Rabi model: bounds on ⟨σz⟩

A doublet (σz = ±1, σ₊ = σ₋† = |↑⟩⟨↓|) couples to an untruncated oscillator a. In units of a's quantum,
H = a†a + 0.5σz + 1.5(a + a†)(σ₊ + σ₋).
Enclose ⟨σz⟩ in the lowest of the states that H connects to |0,↓⟩ (no quanta).

Bounds are rounded outwards (lower ones down, upper ones up), and pivots are rounded down. Widths come from the printed numbers.

aσ₊ annihilates |0,↓⟩, and a†σ₊ and a†σ₋ alternately generate |0,↓⟩, |1,↑⟩, |2,↓⟩, |3,↑⟩, |4,↓⟩, …. In this chain d(n) = ⟨n|H|n⟩ and β(n) = ⟨n−1|H|n⟩², counting sites from 0.
|2j,↓⟩: d(2j) = 2j − 0.5, β(2j) = 2.25(2j).
|2j+1,↑⟩: d(2j+1) = (2j+1) + 0.5 = 2j + 1.5, β(2j+1) = 2.25(2j+1).
Thus d = −0.5, 1.5, 1.5, 3.5, 3.5, 5.5, 5.5, 7.5, … and β = 0, 2.25, 4.5, 6.75, 9, 11.25, 13.5, 15.75, ….

The lowest state is a trial state for H + εσz, whose lowest level therefore obeys E(ε) ≤ E(0) + ε⟨σz⟩. So E(0) is needed from above, and E(±ε) from below. The state ψ = (70, −84, 100, −77, 63, −39, 25, −13, 7, −3, 1) has Σψ² = 34228 and Σdψ² = −2450 + 10584 + 15000 + 20751.5 + 13891.5 + 8365.5 + 3437.5 + 1267.5 + 367.5 + 85.5 + 9.5 = 71310, and the links subtract 2(5880√2.25 + 8400√4.5 + 7700√6.75 + 4851√9 + 2457√11.25 + 975√13.5 + 325√15.75 + 91√18 + 21√20.25 + 3√22.5) ≥ 149610.5, so ⟨H⟩ ≤ (71310 − 149610.5)/34228 ≤ −2.2876. Its own value of σz, (−4900 + 7056 − 10000 + 5929 − 3969 + 1521 − 625 + 169 − 49 + 9 − 1)/34228 ≈ −0.142, is no bound.

For ε = 0.05, d(2j) = 2j − 0.55 and d(2j+1) = 2j + 1.55. For any weight q > 0, a link can lower the energy by at most qψ(n)² + (β/q)ψ(n−1)², by a completed square. So H ≥ diag R, with R(n) = d(n) − q(n) − β(n+1)/q(n+1) and q(0) = 0. The weights q(2j) = 0.75(2j) and q(2j+1) = 0.75(2j+1) give
R(2j) = 2j − 0.55 − 0.75(2j) − 3 = 0.5j − 3.55,
R(2j+1) = 2j + 1.55 − 0.75(2j+1) − 3 = 0.5j − 2.2.
Beyond site 10, R(n) ≥ R(12) = −0.55 ≥ x = −2.2955, so there the pivots of H − x, eliminated inwards by p(n) = d(n) − x − β(n+1)/p(n+1), are at least q(n). From q(11) = 8.25, rounding down:
p(10): 11.7455 − 24.75/8.25 → 8.7455
p(9): 11.8455 − 22.5/8.7455 → 9.2727
p(8): 9.7455 − 20.25/9.2727 → 7.5616
p(7): 9.8455 − 18/7.5616 → 7.465
p(6): 7.7455 − 15.75/7.465 → 5.6356
p(5): 7.8455 − 13.5/5.6356 → 5.45
p(4): 5.7455 − 11.25/5.45 → 3.6812
p(3): 5.8455 − 9/3.6812 → 3.4006
p(2): 3.7455 − 6.75/3.4006 → 1.7605
p(1): 3.8455 − 4.5/1.7605 → 1.2894
p(0): 1.7455 − 2.25/1.2894 → 0.0005
All are positive, so E(0.05) ≥ −2.2955.

For ε = −0.05, d(2j) = 2j − 0.45 and d(2j+1) = 2j + 1.45. The same q gives R(2j) = 0.5j − 3.45 and R(2j+1) = 0.5j − 2.3. Beyond site 10, R(n) ≥ R(12) = −0.45 ≥ x = −2.2814, and from q(11) = 8.25:
p(10): 11.8314 − 24.75/8.25 → 8.8314
p(9): 11.7314 − 22.5/8.8314 → 9.1836
p(8): 9.8314 − 20.25/9.1836 → 7.6263
p(7): 9.7314 − 18/7.6263 → 7.3711
p(6): 7.8314 − 15.75/7.3711 → 5.6946
p(5): 7.7314 − 13.5/5.6946 → 5.3607
p(4): 5.8314 − 11.25/5.3607 → 3.7327
p(3): 5.7314 − 9/3.7327 → 3.3202
p(2): 3.8314 − 6.75/3.3202 → 1.7983
p(1): 3.7314 − 4.5/1.7983 → 1.229
p(0): 1.8314 − 2.25/1.229 → 0.0006
So E(−0.05) ≥ −2.2814.

Hence ⟨σz⟩ ≥ (−2.2955 + 2.2876)/0.05 = −0.158 and ⟨σz⟩ ≤ (−2.2876 + 2.2814)/0.05 = −0.124. With more digits in the energies:
last site kept | ε | lower | upper | width/range of σz
5 | ±0.1 | −1.10 | 0.87 | 0.99
5 | ±0.01 | −9.8 | 9.6 | 9.7
5 | ±0.001 | −97 | 97 | 97
10 | ±0.1 | −0.158 | −0.125 | 0.017
10 | ±0.01 | −0.166 | −0.116 | 0.025
10 | ±0.001 | −0.38 | 0.10 | 0.24
17 | ±0.1 | −0.155 | −0.128 | 0.014
17 | ±0.01 | −0.1428 | −0.1400 | 0.0014
17 | ±0.001 | −0.14152 | −0.14125 | 1.4e-4

The curvature −E″(0) ≈ 0.27 adds about 0.27|ε| to the width at small ε, while errors in the energies are divided by |ε|. From the row with last site 17 and ε = ±0.001, −0.14152 ≤ ⟨σz⟩ ≤ −0.14125.